Sharing the kinetic energy among the terms of the potential −2/r^(3/2) + r⁴

In the continuum in three dimensions, H = −∇² + V(r) (ħ = 1, mass ½), with V(r) = −2/r^(3/2) + r⁴. Bound the lowest level E for ℓ = 1, ℓ = 3 and ℓ = 5 by splitting H into two one-term problems. Errors, in brackets, are relative to the kinetic energy.

Bounds are rounded outwards (lower ones down, upper ones up), and the scaled levels ε are rounded down. Errors come from the printed numbers.

Give each term a share x of T = −∇². The lowest level of a sum is at least the sum of the lowest levels, which by scaling are 16ε/x³ for −2/r^(3/2) and x^(2/3) ε for r⁴. Each ε is the level for coefficients of unit size. It depends on λ, where the centrifugal term is (λ² − ¼)/r². Validated node counts bound ε from below. The best shares make ⟨T⟩ equal in the pieces' own ground states. Next, λ²/r² can have its own shares y, so that a piece's kinetic part is proportional to x(−d²/dr² − 1/(4r²)) + yλ²/r², and its own λ is λ√(y/x). The best y make the pieces agree on ⟨1/r²⟩ too. Moments are uncertified, as is a piece's slack, which is its energy in the true state minus its lowest level. Errors are measured from the middle of the true level's interval.

For ℓ = 1, λ = 1.5, and the true level has 4.7757 < E < 4.7758, ⟨T⟩ ≈ 5.55 and ⟨1/r²⟩ ≈ 1.55. With ε = −0.00265371 and 7.10844, equal shares give −0.340 + 4.478, or E ≥ 4.13 (12%), and ⟨T⟩ ≈ 2.04 and 5.97. Shares 0.389 and 0.611 give −0.721 + 5.118, or E ≥ 4.39 (7.0%), with ⟨T⟩ ≈ 5.56 and 5.58, and ⟨1/r²⟩ ≈ 2.01 and 1.39. With both kinds of share:
term | x | y | own λ | ε | level | ⟨1/r²⟩ | share of slack
−2/r^(3/2) | 0.083 | 0.508 | 3.7109 | −0.000023494 | −0.6574 | 1.58 | 86%
r⁴ | 0.917 | 0.492 | 1.0987 | 5.72373 | 5.4025 | 1.57 | 14%
This sums to E ≥ 4.745 (0.55%), so y removes 92% of the error. The radial function r exp(−½(r/b)²) has ⟨H⟩ ≈ 2.5/b² − 1.38273/b^(3/2) + 8.75b⁴. At b = 0.675 that is 5.4870 − 2.4933 + 1.8164, so E ≤ 4.811 (0.64%). The radial function r exp(−½(r/b)^1.9) has ⟨H⟩ ≈ 2.237005/b² − 1.28833/b^(3/2) + 11.1135b⁴. At b = 0.636 that is 5.5304 − 2.5400 + 1.8184, so E ≤ 4.809 (0.60%).

For ℓ = 3, λ = 3.5, and the true level has 13.55859 < E < 13.55860, ⟨T⟩ ≈ 10.3 and ⟨1/r²⟩ ≈ 0.637. With ε = −0.000032362 and 14.9234, equal shares give −0.004 + 9.40, or E ≥ 9.3 (41%), and ⟨T⟩ ≈ 0.0249 and 12.5. Shares 0.111 and 0.889 give −0.379 + 13.798, or E ≥ 13.41 (1.4%), with ⟨T⟩ ≈ 10.2 and 10.3, and ⟨1/r²⟩ ≈ 0.760 and 0.629. With both kinds of share:
term | x | y | own λ | ε | level | ⟨1/r²⟩
−2/r^(3/2) | 0.013 | 0.13 | 11.068 | −0.0000000475358 | −0.34619 | 0.632
r⁴ | 0.987 | 0.87 | 3.2860 | 14.0237 | 13.90190 | 0.638
This sums to E ≥ 13.5557 (0.028%), so y removes 98% of the error. The radial function r³ exp(−½(r/b)^2.3) has ⟨H⟩ ≈ 6.29437/b² − 0.957347/b^(3/2) + 12.44914b⁴. At b = 0.781 that is 10.31930 − 1.38705 + 4.63173, so E ≤ 13.5640 (0.052%).

For ℓ = 5, λ = 5.5, and the true level has 22.880675 < E < 22.880676, ⟨T⟩ ≈ 16.2 and ⟨1/r²⟩ ≈ 0.442. With ε = −0.00000262734 and 23.9406, equal shares give −0.0003 + 15.08, or E ≥ 15.0 (49%), and ⟨T⟩ ≈ 0.00202 and 20.1. Shares 0.0528 and 0.9472 give −0.2856 + 23.0903, or E ≥ 22.804 (0.47%), with ⟨T⟩ ≈ 16.2 and 16.3, and ⟨1/r²⟩ ≈ 0.504 and 0.441. With both kinds of share:
term | x | y | own λ | ε | level | ⟨1/r²⟩
−2/r^(3/2) | 0.0057 | 0.0587 | 17.650 | −0.00000000309795 | −0.267652 | 0.443
r⁴ | 0.9943 | 0.9413 | 5.3514 | 23.2358 | 23.147420 | 0.442
This sums to E ≥ 22.87976 (0.0057%), so y removes 99% of the error. The radial function r⁵ exp(−½(r/b)^2.4) has ⟨H⟩ ≈ 10.51641/b² − 0.769551/b^(3/2) + 18.3861b⁴. At b = 0.805 that is 16.22840 − 1.06548 + 7.72099, so E ≤ 22.8840 (0.021%).